Boundary terms in a cluster bound for the Kondo lattice model on the triangular lattice at n = 1

Spin-½ electrons move on an infinite two-dimensional lattice. Each site i also has a localized spin ½, labelled i′. The bond vectors, in the lattice basis, are (1,0), (0,1), (1,1). Each site has six bonds.

  H = −Σ_bonds t T_ij + Σ_sites J_K S_i·S_i′,

with T_ij = Σ_σ (c†_iσ c_jσ + h.c.), n_i = n_i↑ + n_i↓ and S_i the spin at i. Here t = 1 and J_K = 1. There is n = 1 electron per site, and e is the ground-state energy per site.

Take the cluster 00 01 10 11, with sites numbered 1 to 4 in that order. Sites are named by position, so 10 is the site at (1,0). Which equalities between the means of equivalent operators raise its lower bound on e most, once the weights of H's own terms are optimized?

Bounds are rounded outwards (lower ones down, upper ones up). Gaps and percentages come from the printed numbers.

Averaging a ground state over the lattice's symmetries keeps its energy and gives equivalent terms equal means. So if a cluster operator h has the same total coefficient, for each type of term, as one cell of H − μ Σ n_i, then e − μ = ⟨h⟩, which is at least the lowest level λ of h over all sectors of particle number and Sᶻ. Each bound has its own best μ, and a cluster's means refer to a mixture of the lowest states of h with the right density. The cluster has the bonds 12 13 14 24 34. Equal weights give
  h = −0.6(T_12 + T_13 + T_14 + T_24 + T_34) + 0.25(S_1·S_1′ + S_2·S_2′ + S_3·S_3′ + S_4·S_4′) − μ[0.25(n_1 + n_2 + n_3 + n_4)],
and e ≥ −3.1018 at μ ≈ 1.17. The largest sector has 346 states. Some of the means that should agree are (uncertified)
  S_1·S_1′ −0.035, S_2·S_2′ −0.092;
  T_12 0.953, T_14 1.253;
  n_1 0.633, n_2 1.367.
The optimized weights, at μ = 0.95, round to
  h = −2.3(T_12 + T_13 + T_24 + T_34)/4 − 0.7 T_14 + 0.93(S_1·S_1′ + S_4·S_4′)/2 + 0.07(S_2·S_2′ + S_3·S_3′)/2 − 0.92(n_1 + n_4)/2 − 0.03(n_2 + n_3)/2.
With 0, 1, 2, … electrons the lowest levels are about 0.00, −2.06, −3.778, −3.811, −3.812, −3.804, −3.40, −2.69, −1.90. The proved minimum gives e ≥ −3.8119 + 0.95 = −2.8619. A separate certificate, not shown, has less rounded coefficients, and its own minimum over all particle numbers gives −2.8616.

Upper bounds come from trial states. Uncorrelated sites, filled at random so as to minimize just the on-site terms, have energy −0.75. A Fermi sea among frozen local spins (hardly any net spin) gives e ≤ −1.9904. Separate strips holding 11/15 of the bonds, in matrix-product states of bond dimension 50, give e ≤ −1.7403. A gap is the distance from a lower bound to −1.9904, relative to the energy −0.75 + 1.9904 = 1.2404 gained over the uncorrelated sites.

If operators F and G are equivalent in the lattice, a multiple of F − G may be added to h, and the best one forces ⟨F⟩ = ⟨G⟩. Below, operators are averaged over the permutations generated by (2 3) and (1 4). We write S_ij = ½ c†_i σ c_j + h.c. (σ being the Pauli matrices). For the five types of operator whose means disagree most, among simple ones on up to three orbitals, imposing just the most violated relation gives
  S_1′·S_14 − S_2′·S_12, with mean 0.254: e ≥ −2.7385;
  n_1 S_1′·S_2 − n_1 S_1′·S_4, with mean 0.195: e ≥ −2.8302;
  n_1 S_1′·S_4′ − n_1 S_1′·S_2′, with mean 0.136: e ≥ −2.8590;
  S_1′·S_2 − S_1·S_4′, with mean 0.125: e ≥ −2.8416;
  n_2 T_14 − n_1 T_24, with mean 0.121: e ≥ −2.8568.
Each step below makes such trials and keeps the best, reoptimizing all coefficients. An arrow is a translation, and ~ another symmetry.
step | F | G | their sites | ⟨F⟩, ⟨G⟩ before | both after | lower bound | its rise as a share of the starting gap
1 | S_1′·S_14 | S_2′·S_12 | 00 11 ~ 01 00 | 0.258, 0.004 | 0.049 | −2.7385 | 14%
2 | S_1′·S_2′ | S_1′·S_4′ | 00 01 ~ 00 11 | 0.009, −0.602 | 0.099 | −2.7353 | 0.4%
3 | n_1 S_1′·S_4′ | n_1 S_1′·S_2′ | 00 11 ~ 00 01 | 0.136, 0.072 | 0.075 | −2.7351 | 0.02%
4 | n_1 T_24 | n_2 T_14 | 00 01 11 ~ 01 00 11 | 0.680, 0.594 | 0.680 | −2.7351 | 0%

Optimizing the weights of H's terms imposes 3 relations and gives −2.8616. Whole families (on any orbitals, primed or not), with d_i = n_i↑ n_i↓, P_ij = c†_i↑ c†_i↓ c_j↓ c_j↑ + h.c., X_ij = Σ_σ (c†_iσ c_jσ + h.c.) n_i,−σ, Y_ij = Σ_σ (c†_iσ c_jσ + h.c.)(n_i,−σ − n_j,−σ)² and R_kij = c†_k↑ c†_k↓ (c_i↓ c_j↑ + c_j↓ c_i↑) + h.c., add to that:
family | more relations | lower bound | share of that gap closed
+ S_k·S_ij | 4 | −2.7369 | 14%
+ n_k S_i·S_j | 10 | −2.7773 | 10%
+ d_k S_i·S_j | 10 | −2.7828 | 9.0%
+ S_i·S_j | 4 | −2.8297 | 3.7%
+ X_ij | 2 | −2.8299 | 3.6%
+ d_i d_j | 1 | −2.8483 | 1.5%
+ Y_ij | 1 | −2.8492 | 1.4%
+ d_k T_ij | 1 | −2.8552 | 0.7%
+ n_k T_ij | 1 | −2.8568 | 0.6%
+ n_i d_j | 2 | −2.8584 | 0.4%
+ P_ij | 1 | −2.8588 | 0.3%
+ n_i n_j | 1 | −2.8602 | 0.2%
+ the families on up to two orbitals together | 13 | −2.8048 | 6.5%
+ the families on up to three orbitals together | 40 | −2.7338 | 15%
The first eight families' largest mismatches at the optimized weights are S_1′·S_14 0.258 against S_2′·S_12 0.004; n_1 S_1′·S_2 0.059 against n_1 S_1′·S_4 −0.136; d_1 S_2′·S_4′ −0.051 against d_2 S_1′·S_4′ −0.118; S_1′·S_2 0.052 against S_1·S_4′ −0.073; X_14 0.514 against X_21 0.439; d_1 d_2 0.017 against d_1 d_4 0.00001; Y_12 0.591 against Y_14 0.475; d_2 T_14 0.174 against d_1 T_24 0.076.
The families d_i and R_kij, with two relations in all, gain next to nothing alone and have no row. The last row took 1 s from a warm start, and the four chosen relations reach 99% of its gain over their starting point.

The gap 0.7434 of the best bound splits among the terms of H by the difference of their uncertified means:
term | coefficient per site | mean in the bound | in the best trial state | part of the gap
S_i·S_i′ | 1 | −0.1146 | −0.0281 | 0.0865
T_ij | −3 | 0.8731 | 0.6541 | 0.6570
These approximate parts add up to 0.7435.

Result: −2.7338 ≤ e ≤ −1.9904, a gap of 60%. The lower bound comes from adding the families on up to three orbitals together, by a separate certificate that is not shown.